4 particles with the Yukawa repulsion exp(−2r)/r in a periodic 3D cell

4 identical classical particles lie in a periodic cell of volume 4, which is a right prism over a 60° rhombus, with c/a = √(8/3). They and their images interact by v(r) = exp(−2r)/r. Enclose e₀, the least value of the energy per particle e.

Bounds, including those on the frustration, are rounded outwards (lower ones down, upper ones up). Gaps come from the printed bounds.

The edges are 1.414, 1.414, 2.309, and the wave exp(2πik·x) with indices (n₁ n₂ n₃) has k² = q/48, where q = 32n₁² + 32n₂² + 9n₃² − 32n₁n₂. Take Ewald's split v = s + w with s = ∫ exp(−τr²) exp(−1/τ) dτ/√(πτ) over τ > π, and let a hat denote the Fourier transform. Then e = b + ½ Σ s(r) + ½ Σ m ŵ(k). The first sum is over a particle's partners and images, averaged over particles, and the second over k ≠ 0, with m = |Σ exp(2πik·x)|²/16. The constant is b = [ŵ(0) − w(0)]/2 = 0.84012. Both sums are nonnegative, and a particle's own images give 0.000629, so e₀ ≥ 0.8407.

A Bravais lattice fits if its reciprocal basis has integer indices with determinant ±4. The best found are:
basis | q | first three r (partners) | ½ Σ s | ½ Σ m ŵ | e, at most
(1 0 1) (0 1 1) (1 1 −2) | 41, 41, 68 | 0.842 (2), 1.099 (4), 1.354 (4) | 0.0422 | 0.0372 | 0.9196
(1 0 0) (0 1 2) (0 1 −2) | 32, 68, 68 | 0.913 (4), 1.155 (2), 1.354 (4) | 0.0417 | 0.0446 | 0.9265
(0 0 2) (1 0 1) (1 2 1) | 36, 41, 105 | 0.707 (2), 1.225 (2), 1.354 (8) | 0.0898 | 0.0593 | 0.9893
(0 0 2) (1 0 1) (1 2 0) | 36, 41, 96 | 0.707 (2), 1.225 (2), 1.307 (4) | 0.0898 | 0.0593 | 0.9893
The best of 304 numerical descents is lower by 0.0166. Its fractional coordinates are about (0 0 0), (0 0 0.5), (0.33 0.33 0.25), (0.67 0.67 0.75). A particle's nearest partners average 6 at 1.00 and 1 at 1.15, and its verified energy gives e₀ ≤ 0.9030.

Following Delsarte and Yudin, move a function g(x) = Σ g_k cos(2πk·x)/4 from the first sum to the second. Both stay nonnegative if g lies below s summed over images and g_k ≥ −ŵ(k), and the bound rises by [g₀ − g(0)]/2. Linear programs find g, and Taylor bounds on boxes prove the inequality. Gaps are relative to the 0.0629 between b and the upper bound. Unused waves have g_k = 0, so their ½ Σ m ŵ is dropped, which is listed for the best trial on the same scale. The relaxed (dual) optimum can give an unused wave an impossible m ≤ −0.002, and the first with k² < 5.5 is named.
q up to | waves | lower bound | gap | dropped | violated | seconds
9 | 2 | 0.8630 | 64% | 51% | m(1 1 0) = −0.13 | 0.3
32 | 8 | 0.8652 | 60% | 40% | m(0 0 2) = −0.25 | 0.2
41 | 22 | 0.8950 | 13% | 11% | m(2 1 2) = −0.36 | 0.4
113 | 66 | 0.9011 | 3.0% | under 0.1% | m(2 1 2) = −0.37 | 0.2
164 | 110 | 0.9012 | 2.9% | under 0.1% | – | 0.3
233 | 184 | 0.9012 | 2.9% | under 0.1% | – | 0.2
So 0.9012 ≤ e₀ ≤ 0.9030.

Some waves of the best certificate, with m averaged over those related by symmetry (uncertified; 0 means zero within the solvers' tolerance):
indices | number | q | k | ŵ | ŵ + g_k | m, relaxed | m, trial
(0 0 1) | 2 | 9 | 0.433 | 0.445 | 0.492 | 0 | 0
(1 1 0) | 6 | 32 | 0.816 | 0.0371 | 0.00884 | 0 | 0.063
(0 0 2) | 2 | 36 | 0.866 | 0.0258 | 0.0270 | 0 | 0
(1 1 1) | 12 | 41 | 0.924 | 0.0166 | 0 | 0.25 | 0.19
(1 1 2) | 12 | 68 | 1.190 | 0.00178 | 0 | 0.50 | 0.56
(0 0 3) | 2 | 81 | 1.299 | 0.000645 | 7.9×10⁻⁶ | 0 | 0
(2 1 0) | 6 | 96 | 1.414 | 0.000206 | 0 | 1 | 1
(2 1 1) | 12 | 105 | 1.479 | 0.000105 | 7.7×10⁻⁶ | 0 | 0
(1 1 3) | 12 | 113 | 1.534 | 5.79×10⁻⁵ | 0 | 0.25 | 0.19
Over all waves, and from unrounded values, the trial's ½ Σ (ŵ + g_k) m is over 99% of the gap, with 97% from (1 1 0), and its pairs' s − g is the rest.

The infinite fcc crystal has e = 0.88017. This cell provably frustrates it, by between 0.0210 and 0.0229 per particle.